Classical Heisenberg spins on the square lattice, with J₁, J₂, J₃ and J₆

The infinite square lattice consists of the integer points (x, y), with metric R² = x² + y². Each site has a classical unit vector S in three dimensions, and H = Σ J Sᵢ·Sⱼ, counting each pair once, with couplings labelled by symmetry class.

class | R² | example | pairs per site
1 | 1 | (0,0) to (1,0) | 2
2 | 2 | (0,0) to (1,1) | 2
3 | 4 | (0,0) to (2,0) | 2
6 | 9 | (0,0) to (3,0) | 2

Bound the ground-state energy per site, E₀, for (J₁, J₂, J₃, J₆) = (−8, 3, −2, 1), (10, 3, 2, −1), (4, 2, 2, 1) and (20, 16, −18, 7).

Decimal bounds are rounded outwards (lower ones down, upper ones up). The field that saturates the spins is rounded up, and gaps come from the printed bounds.

The Luttinger–Tisza method relaxes |S| = 1 on every site to ⟨|S|²⟩ = 1 on average. The energy is then a quadratic form in Fourier modes, so E₀ ≥ min λ(k), where λ is Λ = ½ Σ J e^(ik·r), summed over the separations r. Here k·r = ux + vy.
Λ = J₁(cos u + cos v) + 2J₂ cos u cos v + J₃(cos 2u + cos 2v) + J₆(cos 3u + cos 3v)

Symmetric points of the zone give:
k₁ = (0°, 0°): 2J₁ + 2J₂ + 2J₃ + 2J₆
k₂ = (180°, 0°): 2J₃ − 2J₂
k₃ = (180°, 180°): 2J₂ + 2J₃ − 2J₁ − 2J₆

For (−8, 3, −2, 1), in terms of each class's mean C = ⟨Sᵢ·Sⱼ⟩, the energy per site is E = −16C₁ + 6C₂ − 4C₃ + 2C₆ ≥ −28. A squared sum of the spins a, b, c, … of a cluster is never negative, and averaging it over the cluster's symmetry images constrains these means. Brackets give the classes of its pairs. Elaborate squares can do better than simple ones, but are listed only where they match the best bound from λ.
On the straight row a (0,0), b (1,0), c (3,0) [ab in class 1; bc in 3; ac in 6], ⟨|2b − a − c|²⟩ = 6 − 4C₁ − 4C₃ + 2C₆, so L₁ = 3 − 2C₁ − 2C₃ + C₆ ≥ 0.
On the square a (0,0), b (1,0), c (0,1), d (1,1) [ab, ac, bd, cd in 1; ad, bc in 2], ⟨|a − b − c + d|²⟩ = 4 − 8C₁ + 4C₂, so L₂ = 1 − 2C₁ + C₂ ≥ 0. So E + 12 = 2L₁ + 6L₂ ≥ 0.
In floating point, λ = −12, −10, 16 at the symmetric points. The least found is −12, at k₁.
Collinear spins at azimuth k·r on the site at r, with k = (0°, 0°), all at polar angle 90° (as whenever none is given), have C = (1, 1, 1, 1) and E = −12. So E₀ = −12. Relative to the size of the upper bound, the gaps were 133% (bonds) and 0 (squares).

For (10, 3, 2, −1), E = 20C₁ + 6C₂ + 4C₃ − 2C₆ ≥ −32.
On the centred square a (0,−1), b (−1,0), c (0,0), d (1,0), e (0,1) [ac, bc, cd, ce in 1; ab, ad, be, de in 2; ae, bd in 3], ⟨|a + b + 2c + d + e|²⟩ = 8 + 16C₁ + 8C₂ + 4C₃, so L₃ = 2 + 4C₁ + 2C₂ + C₃ ≥ 0.
On the square a (0,−1), b (−1,0), c (1,0), d (0,1) [ab, ac, bd, cd in 2; ad, bc in 3], ⟨|b + c − a − d|²⟩ = 4 − 8C₂ + 4C₃, so L₄ = 1 − 2C₂ + C₃ ≥ 0.
On the sites of L₁, L₅ = ⟨|a + b − c|²⟩ = 3 + 2C₁ − 2C₃ − 2C₆ ≥ 0. So E + 27/2 = (9/2)L₃ + (3/2)L₄ + L₅ ≥ 0.
Here λ = 28, −2, −8 at the symmetric points. A numerical search suggests the line k = (q, q). Along it, with t = cos q, λ = −8t³ + 14t² + 26t − 4, which is least at t = −0.6098. The least found is −12.8348, at k = (127.6°, 127.6°). A grid of N steps along each reciprocal period misses at most B(2π/N)²/8, where B sums bounds on Λ's second derivatives in those phases. With B = 66, the grids N = 8, 64, 8192 (refined only where needed, in interval arithmetic) have the least λ = −12.5563, −12.8173, −12.83475, and so prove E₀ ≥ −17.7, −12.897, −12.8348.
Coplanar spins with k = (127.6°, 127.6°) have C = (−0.610145, 0.372277, −0.255446, 0.921863) and E ≤ −12.8347. So −12.8348 ≤ E₀ ≤ −12.8347. The gaps were 149% (bonds), 5.2% (squares) and 0.00078% (Luttinger–Tisza, all from the grid and rounding). The lower bound used only ⟨|S|²⟩ = 1, so it holds for every mode. The uniform mode has eigenvalue 28, so at magnetization M, E ≥ −12.8348 + 40.8348M², and a field h ≥ 81.67, which adds −hM, saturates the spins.

For (4, 2, 2, 1), E = 8C₁ + 4C₂ + 4C₃ + 2C₆ ≥ −18.
On the sites of L₂, ⟨|a + b + c + d|²⟩ = 4 + 8C₁ + 4C₂, so L₆ = 1 + 2C₁ + C₂ ≥ 0.
On the sites of L₃, L₇ = ⟨|a + b + c + d + e|²⟩ = 5 + 8C₁ + 8C₂ + 4C₃ ≥ 0.
On the straight row a (−1,0), b (0,0), c (1,0), d (2,0) [ab, bc, cd in 1; ac, bd in 3; ad in 6], ⟨|a + b + c + d|²⟩ = 4 + 6C₁ + 4C₃ + 2C₆, so L₈ = 2 + 3C₁ + 2C₃ + C₆ ≥ 0. So E + 41/7 = (4/7)L₆ + (3/7)L₇ + (8/7)L₈ + (6/7)(1 + C₆) ≥ 0.
Here λ = 18, 0, −2 at the symmetric points. A numerical search suggests the line k = (180°, q). Along it, with t = cos q, λ = 4t³ + 4t² − 3t − 5, which is least at t = 0.2676. The least found is −5.4397, at k = (180°, 74.5°). With B = 50, the grids N = 8, 64, 8192 have the least λ = −5, −5.4359, −5.4397, and so prove E₀ ≥ −8.9, −5.497, −5.4398.
Coplanar spins with k = (180°, 74.5°) have C = (−0.36638, −0.26724, 0.07142, −0.86269) and E ≤ −5.4397. So −5.4398 ≤ E₀ ≤ −5.4397. The gaps were 231% (bonds), 7.7% (squares) and 0.0018% (Luttinger–Tisza, all from the grid and rounding).

For (20, 16, −18, 7), E = 40C₁ + 32C₂ − 36C₃ + 14C₆ ≥ −122.
On the sites of L₈, ⟨|a − b − c + d|²⟩ = 4 − 2C₁ − 4C₃ + 2C₆, so L₉ = 2 − C₁ − 2C₃ + C₆ ≥ 0. So E + 68 = 27L₆ + 14L₉ + 5(1 + C₂) + 8(1 − C₃) ≥ 0.
Here λ = 50, −68, −58 at the symmetric points. The least found is −68, at k₂.
Collinear spins with k = (180°, 0°) have C = (0, −1, 1, 0) and E = −68. So E₀ = −68. The gaps were 79% (bonds) and 0 (squares).